Two-electron density-matrix bounds for disulfane (HSSH), (10e, 8o)

The model geometry is C2, with these bond lengths in Å: S1–S2 2.07; S1–H1, S2–H2 1.36. Angle: H1–S1–S2 98°. Dihedral: H1–S1–S2–H2 −91°. H is the Coulomb Hamiltonian of 10 electrons in the 8 natural orbitals of a ¹A CASSCF/def2-SVP solution, with 12 inner orbitals (6 a, 6 b) kept full. This finite model is defined by its integrals in double precision, and its lower bounds say nothing about the continuum.

Orbitals (C2 labels; main atomic weights):
1 (a): mainly s; S 3s 89%
2 (b): mainly s; S 3s 82%, S 3p 13%
3 (b): σ(S–H); S 3p 58%, H 1s 40%
4 (a): σ(S–H); S 3p 61%, H 1s 37%
5 (a): σ(S1–S2); S 3p 94%
6 (b): σ*(S1–S2); S 3p 88%
7 (a): σ*(S–H); H 1s 50%, S 3p 39%
8 (b): σ*(S–H); H 1s 48%, S 3p 37%

The determinant Φ with occupations |22222000⟩ lies at −795.9644 hartree. E is H's lowest singlet eigenvalue, in millihartree (mEh) from there, and −E will be called the correlation energy. How closely does each positivity condition bound E, and what does it forbid?

Energy bounds are rounded outwards (lower ones down, upper ones up). The gaps and percentages that follow come from the printed numbers, and are rounded down where marked ≥.

⟨H⟩ is linear in the one- and two-electron density matrices (the moments), so its minimum under conditions that every state obeys is a lower bound, here certified in interval arithmetic. The minimizing moments are called the optimum. With annihilators a, occupations n = a†a and their total N, ⟨B†B⟩ ≥ 0 for any linear combination B of monomials aa (D), a†a† (Q) or a†a (G). For aaa (T1) or a†aa (T2), the three-electron terms cancel in ⟨B†B + BB†⟩ ≥ 0. The moments are spin-invariant, and obey the sum rules ⟨X(N − 10)⟩ = ⟨XS_z⟩ = 0 for X = 1 or a†a. So the 10 electrons form 15 singlet and 30 triplet pairs, and the 6 holes 6 and 9. The 580 distinct moments fill blocks of these sizes.
operators | A | B
D, Q, spin 0 | 20 | 16
D, Q, spin 1 | 12 | 16
G, spin 0 | 32 | 32
G, spin 1 | 32 | 32
T1, spin 1/2 | 84 | 84
T1, spin 3/2 | 28 | 28
T2, spin 1/2 | 256 | 256
T2, spin 3/2 | 112 | 112

H couples Φ by V = 102 mEh to a function with occupations |22220200⟩ that lies Δ = 896 above it, so those two alone reach about Δ/2 − √(V² + Δ²/4) = −11. Full CI (600 ¹A functions) gives a state Ψ with the leading weights |22222000⟩ 0.956, |22220200⟩ 0.012, |22112011⟩ 0.010, |22202020⟩ 0.0029, |22022020⟩ 0.0027, |22022002⟩ 0.0025 and occupations 1.997, 1.995, 1.975, 1.975, 1.968, 0.036, 0.027, 0.026. Ψ proves E ≤ −54.7148 and is numerically exact, so a lower bound's gap to that is its own slack. Among cheaper upper bounds, CISD (72 functions) gives −53.13, CISDT (236 functions) gives −53.25 and CISDTQ (461 functions) gives −54.7021.

In the ladder, Pauli caps each spin orbital at one electron. An eigenvalue is the least value of a condition's mean square over B with coefficients of norm 1, and the last column has those below −10⁻⁵ of the next two conditions, at each optimum.
conditions | E ≥ | gap | gap over −E | seconds | eigenvalues
D | −7315 | 7260.2852 | 13269% | 0.2 | Q −4.0, G −20
D+Pauli | −4280 | 4225.2852 | 7722% | 0.1 | Q −1.0, G −7.1
DQ | −128.2 | 73.4852 | 134% | 0.2 | G −0.44, T1 −0.18
DG | −72.45 | 17.7352 | 32% | 0.3 | Q −0.041, T1 −0.028
DQG | −58.49 | 3.7752 | 6.9% | 0.4 | T1 −0.0025, T2 −0.0079
DQG+T1 | −56.75 | 2.0352 | 3.7% | 0.7 | T2 −0.0030
DQG+T2 | −54.7571 | 0.0423 | 0.077% | 5.1 | –
DQG+T1+T2 | −54.7555 | 0.0407 | 0.074% | 5.3 | –

D alone lets orbital 2 [mainly s] hold 3.78 electrons, and Pauli closes 42% of the D gap.

The D+Pauli optimum violates Q, for example on orbitals 1 [mainly s] and 4 [σ(S–H)]. For B = a†₁↑a†₄↑, B†B = (1−n₁↑)(1−n₄↑) = 1 − n₁↑ − n₄↑ + n₁↑n₄↑ has the rounded mean 0.000 in Ψ, but −0.924 in that optimum. In all, Q closes 98% of the D+Pauli gap. Imposing this inequality alone gives E ≥ −4261, or 0.5% of the gain from Q. All of Q on these 2 orbitals gives E ≥ −4257, or 0.6% of that gain.

The DQ optimum violates G, for example on orbitals 3, 4 [σ(S–H)]. Take B₁ = a†₃↑a₄↑ and B₂ = a†₄↓a₃↓.
rounded mean of | Ψ | DQ
B₁†B₁ = (1−n₃↑)n₄↑ = n₄↑ − n₃↑n₄↑ | 0.012 | −0.001
B₂†B₂ = n₃↓(1−n₄↓) = n₃↓ − n₃↓n₄↓ | 0.012 | −0.002
B₁†B₂ = a†₄↑a₃↑a†₄↓a₃↓ = a†₄↑a†₄↓a₃↓a₃↑ | 0.006 | −0.080
The last column's −0.002 for B₂ is already impossible, and the cross term makes it worse. For B = B₁ + B₂, ⟨B†B⟩ = −0.001 − 0.002 − 2×0.080 = −0.163, against 0.036 in Ψ. In all, G closes 95% of the DQ gap. Imposing this 2×2 block alone gives E ≥ −127.2, or 1.4% of the gain from G. All of G on these 2 orbitals gives E ≥ −127.1, or 1.6% of that gain.

The DG optimum violates Q, for example on orbitals 2 [mainly s], 5 [σ(S1–S2)] and 6 [σ*(S1–S2)]. Take B₁ = a†₆↑a†₆↓, B₂ = a†₅↑a†₅↓ and B₃ = a†₂↑a†₂↓.
rounded mean of | Ψ | DG
B₁†B₁ = (1−n₆↑)(1−n₆↓) = 1 − n₆↑ − n₆↓ + n₆↑n₆↓ | 0.978 | 0.967
B₂†B₂ = (1−n₅↑)(1−n₅↓) = 1 − n₅↑ − n₅↓ + n₅↑n₅↓ | 0.014 | 0.015
B₃†B₃ = (1−n₂↑)(1−n₂↓) = 1 − n₂↑ − n₂↓ + n₂↑n₂↓ | 0.001 | 0.004
B₁†B₂ = a₆↓a₆↑a†₅↑a†₅↓ = a†₅↑a†₅↓a₆↓a₆↑ | −0.110 | −0.127
B₁†B₃ = a₆↓a₆↑a†₂↑a†₂↓ = a†₂↑a†₂↓a₆↓a₆↑ | −0.032 | −0.074
B₂†B₃ = a₅↓a₅↑a†₂↑a†₂↓ = a†₂↑a†₂↓a₅↓a₅↑ | 0.004 | −0.002
For B = B₁ + 4B₂ + 4B₃, the last column gives ⟨B†B⟩ = 0.967 + 16×0.015 + 16×0.004 − 8×0.127 − 8×0.074 − 32×0.002 = −0.401, against 0.210 in Ψ. In all, Q closes 79% of the DG gap. Imposing this 3×3 block alone gives E ≥ −71.31, or 8.2% of the gain from Q. All of Q on these 3 orbitals gives E ≥ −71.16, or 9.2% of that gain.

The DQG optimum violates T1, for example on orbitals 3, 4 [σ(S–H)], 5 [σ(S1–S2)] and 7, 8 [σ*(S–H)]. Take B₁ = a₈↑a₅↓a₄↑, B₂ = a₇↑a₅↓a₃↑ and B₃ = a₇↓a₄↑a₃↑ (braces are anticommutators).
rounded mean of | Ψ | DQG
{B₁†, B₁} = n₄↑n₅↓n₈↑ + (1−n₄↑)(1−n₅↓)(1−n₈↑) = 1 − n₄↑ − n₅↓ − n₈↑ + n₄↑n₅↓ + n₄↑n₈↑ + n₅↓n₈↑ | 0.00657 | 0.00509
{B₂†, B₂} = n₃↑n₅↓n₇↑ + (1−n₃↑)(1−n₅↓)(1−n₇↑) | 0.00727 | 0.00444
{B₃†, B₃} = n₃↑n₄↑n₇↓ + (1−n₃↑)(1−n₄↑)(1−n₇↓) | 0.00156 | 0.00054
{B₁†, B₂} = [n₅↓ + (1−n₅↓)]a†₄↑a†₈↑a₇↑a₃↑ = a†₄↑a†₈↑a₇↑a₃↑ | −0.00583 | −0.00400
{B₁†, B₃} = −[n₄↑ + (1−n₄↑)]a†₅↓a†₈↑a₇↓a₃↑ = −a†₅↓a†₈↑a₇↓a₃↑ | 0.00002 | −0.00056
{B₂†, B₃} = [n₃↑ + (1−n₃↑)]a†₅↓a†₇↑a₇↓a₄↑ = a†₅↓a†₇↑a₇↓a₄↑ | −0.00004 | −0.00108
For B = B₁ + B₂ + B₃, the last column gives ⟨B†B + BB†⟩ = 0.00509 + 0.00444 + 0.00054 − 2×0.00400 − 2×0.00056 − 2×0.00108 = −0.00121, against 0.00370 in Ψ. In all, T1 closes 46% of the DQG gap. Imposing this 3×3 block alone gains next to nothing. All of T1 on these 5 orbitals gives E ≥ −58.39, or 5.7% of the gain from T1.

The DQG optimum violates T2, for example on orbitals 6 [σ*(S1–S2)] and 7, 8 [σ*(S–H)]. Take B₁ = a†₈↓a₇↑a₆↑ and B₂ = a†₇↓a₈↑a₆↑.
rounded mean of | Ψ | DQG
{B₁†, B₁} = n₆↑n₇↑(1−n₈↓) + (1−n₆↑)(1−n₇↑)n₈↓ = n₈↓ + n₆↑n₇↑ − n₆↑n₈↓ − n₇↑n₈↓ | 0.0055 | 0.0042
{B₂†, B₂} = n₆↑(1−n₇↓)n₈↑ + (1−n₆↑)n₇↓(1−n₈↑) | 0.0064 | 0.0025
{B₁†, B₂} = −[n₆↑ + (1−n₆↑)]a†₇↑a†₇↓a₈↓a₈↑ = −a†₇↑a†₇↓a₈↓a₈↑ | −0.0056 | −0.0040
In the last column the cross term's size exceeds the Cauchy–Schwarz limit √(0.0042×0.0025) = 0.0032. For B = B₁ + B₂, ⟨B†B + BB†⟩ = 0.0042 + 0.0025 − 2×0.0040 = −0.0013, against 0.0007 in Ψ. In all, T2 closes 99% of the DQG gap. Imposing this 2×2 block alone gains next to nothing. All of T2 on these 3 orbitals gives E ≥ −58.45, or 1.1% of the gain from T2.

T2 closes 98% of the DQG+T1 gap. Its eigenvalue −0.0030 at that optimum belongs to B = 0.33 a†₈↑a₇↑a₃↑ + 0.32 a†₈↓a₇↓a₃↑ + 0.32 a†₇↑a₈↑a₃↑ + 0.31 a†₇↓a₈↓a₃↑ − 0.24 a†₃↓a₄↓a₃↑ + …

The optima's moments, here and above, are uncertified. In this selection, n with no arrow counts both spins, and S is an orbital's spin.
rounded mean of | Ψ | DQG+T1+T2 | DQG+T1 | DQG | DQ
n₁ | 1.997 | 1.997 | 1.996 | 1.995 | 1.991
n₂ | 1.995 | 1.995 | 1.995 | 1.994 | 1.979
n₃ | 1.975 | 1.975 | 1.974 | 1.974 | 1.840
n₄ | 1.975 | 1.975 | 1.974 | 1.974 | 1.842
n₅ | 1.968 | 1.968 | 1.967 | 1.967 | 1.911
n₆ | 0.036 | 0.037 | 0.039 | 0.042 | 0.127
n₇ | 0.027 | 0.027 | 0.028 | 0.029 | 0.160
n₈ | 0.026 | 0.026 | 0.026 | 0.026 | 0.150
a†₆↑a†₆↓a₅↓a₅↑ | −0.110 | −0.110 | −0.111 | −0.113 | −0.233
a†₇↑a†₇↓a₄↓a₄↑ | −0.054 | −0.054 | −0.056 | −0.056 | −0.294
a†₇↑a†₇↓a₃↓a₃↑ | −0.053 | −0.053 | −0.051 | −0.053 | 0.120
S₃·S₄ | −0.009 | −0.009 | −0.007 | −0.005 | 0.034
S₇·S₈ | −0.008 | −0.008 | −0.005 | −0.004 | 0.029

So −54.7555 ≤ E ≤ −54.7148. CISD provably holds at least 53.13/58.49 ≥ 90.8% of the correlation energy by DQG, and 53.13/54.7555 ≥ 97.0% by DQG+T1+T2.